Local-energy lower bounds in the M = 0⁺ sector of a two-dimensional trion X⁻ with masses 1.5 : 1 : 3

Particles 1 and 2 are electrons from different bands, with masses 1.5 and 1, and 3 is a hole of mass 3. They move in a continuous plane with parabolic bands and 1/r potentials. With ħ = e²/ε = 1,
H = p₁²/3 + p₂²/2 + p₃²/6 − 1/r₁ − 1/r₂ + 1/r₁₂,
where r₁ and r₂ are measured from particle 3 and p₃ = −p₁ − p₂.
The M = 0⁺ sector has angular momentum 0 and even parity under reflection. Its continuum starts at E∞ = −2, the 1s energy of the exciton (1, 3), whose reduced mass is 1. Bound the bottom E₁ of its spectrum from below without knowing any higher level, with gaps relative to |E∞|.

Bounds and the final range are rounded outwards (lower ends down, upper ends up). Gaps come from the printed numbers.

Barta's inequality. Take φ = exp(−S), which needn't be normalizable. Writing ψ = φf gives ⟨H⟩ = ∫ |φ|² Σᵢ|∇ᵢf|²/(2mᵢ) + ⟨Hφ/φ⟩, so E₁ is at least the infimum of the local energy Hφ/φ = V + Σᵢ(ΔᵢS − |∇ᵢS|²)/(2mᵢ). The poles of the potential V cancel if S's slope in each distance is exactly that pair's reduced mass times its attraction, divided by ½ (in a plane), here 1 × 1/0.5, 0.75 × 1/0.5 and −0.6 × 1/0.5. That gives S₀ = 2r₁ + 1.5r₂ − 1.2r₁₂ and, with θᵢ the angle at particle i,
Hφ/φ = −4.7 + 1.6 cos θ₁ + 1.8 cos θ₂ − cos θ₃.
This is least on a straight line, since a stationary triangle would need all three cosines' coefficients to share a strict sign. With particle 1, 2 or 3 in the middle it is −5.5, −5.9 or −0.3, so E₁ ≥ −5.9. Dropping the repulsion and p₃² gives −5, which is better. From above, 126 Hylleraas terms give E₁ ≤ −2.0386.

Cubic corrections. Take S = S₀ + P/(ℓ² + r₁² + r₂²) with ℓ = 1, where the cubic P leaves those slopes unchanged wherever two particles meet. Hφ/φ is concave in P, so the best P solves a convex problem. Its terms were dropped one at a time, always the one least missed on a sample of triangles. The table admits them in the reverse order, and gives the best bound so far:
term added | E₁ ≥ | gap/|E∞|
r₁₂² | −5.9 | 1.9
r₁(r₂² − r₁₂²) | −5.51 | 1.7
r₂(r₁² − r₁₂²) | −4.44 | 1.2
r₁³ | −4.41 | 1.2
r₂³ | −3.79 | 0.88
r₁₂³ | −3.72 | 0.84
[r₁r₂(r₁ + r₂ − r₁₂) + r₁₂(r₁² + r₂²)/2] | −3.38 | 0.67
r₁² | −3.38 | 0.67
r₂² | −3.31 | 0.64
r₁₂(r₁² − r₂²) | −3.31 | 0.64
With all the terms, ℓ = 0.2 gives −4.13, ℓ = 0.4 gives −3.76 and ℓ = 3 gives −3.82.

Certificates. Clearing denominators turns Hφ/φ − E into a polynomial of degree 11, and its Bernstein coefficients are checked to be nonnegative on boxes of size and shape that cover all triangles, however large. With P's coefficients rounded, which can cost a little,
P = 0.86r₁₂² − 0.63r₁(r₂² − r₁₂²) − 0.44r₂(r₁² − r₁₂²) proves E₁ ≥ −4.46;
P = 0.81r₁₂² − 0.48r₁³ − 0.53r₂³ − 0.29r₁(r₂² − r₁₂²) − 0.39r₂(r₁² − r₁₂²) proves E₁ ≥ −3.8;
P = 0.436r₁² + 0.371r₂² + 0.741r₁₂² − 1.23r₁³ − 1.22r₂³ − 0.604r₁₂³ − 0.948r₁(r₂² − r₁₂²) − 0.96r₂(r₁² − r₁₂²) + 1.07[r₁r₂(r₁ + r₂ − r₁₂) + r₁₂(r₁² + r₂²)/2] proves E₁ ≥ −3.31. On a few triangles, the local energy of S₀ compares as follows with that for the last P, whose three parts use the unrounded slopes:
r₁, r₂, r₁₂ | Hφ/φ for S₀ | S's three slopes | V | terms linear in S | quadratic term | Hφ/φ
0.3, 0.6, 0.3 | −5.5 | 1.99, 1.04, −0.617 | −1.7 | 2.9 | −3.9 | −2.7
0.3, 0.6, 0.6 | −3.0 | 2.01, 1.10, −0.291 | −3.3 | 3.5 | −2.7 | −2.5
0.3, 0.6, 0.9 | −0.3 | 2.11, 1.22, −0.191 | −3.9 | 3.9 | −1.9 | −1.9
0.3, 1.5, 1.2 | −5.5 | 2.02, 0.211, 0.0210 | −3.2 | 3.3 | −2.2 | −2.1
0.6, 0.3, 0.3 | −5.9 | 1.58, 1.46, −0.618 | −1.7 | 3.0 | −4.0 | −2.7
0.6, 0.9, 1.2 | −1.8 | 1.79, 0.746, 0.0240 | −1.9444 | 0.6706 | −1.8938 | −3.1676
1.5, 0.6, 1.2 | −4.4 | 0.751, 1.42, 0.0182 | −1.500 | 1.524 | −1.857 | −1.833
1.8, 2.4, 3 | −2.3 | 1.48, 0.352, 0.0393 | −0.639 | −0.127 | −1.206 | −1.972

What holds the cubic bound down at ℓ = 1. The dual optimum (uncertified) is a distribution over the triangles where Hφ/φ is least. Each row merges nearby triangles and shows the heaviest:
weight | r₁, r₂, r₁₂
43% | 0.67, 0.79, 1.32
23% | infinitely large, as 1.00 : 1.00 : ≈ 0 (flat)
13% | 0.305, 0.305, ≈ 0 (flat)
10% | ≈ 0, 0.705, 0.705 (flat)
7% | 0.662, ≈ 0, 0.662 (flat)
4% | infinitely large, as 1.00 : ≈ 0 : 1.00 (flat)
< 1% | all others

Higher degrees. Take S = S₀ + P/(ℓ² + r₁² + r₂²)ⁿ, with P of degree 2n + 1 and ℓ from a coarse scan:
n | coefficients | ℓ | E₁ ≥ | gap/|E∞| | seconds
1 | 10 | 1 | −3.31 | 0.64 | 0.8
2 | 40 | 1 | −2.255 | 0.11 | 3
3 | 98 | 0.6 | −2.0945 | 0.028 | 30
So −2.0945 ≤ E₁ ≤ −2.0386. The binding energy lies between 0.0386 and 0.0945.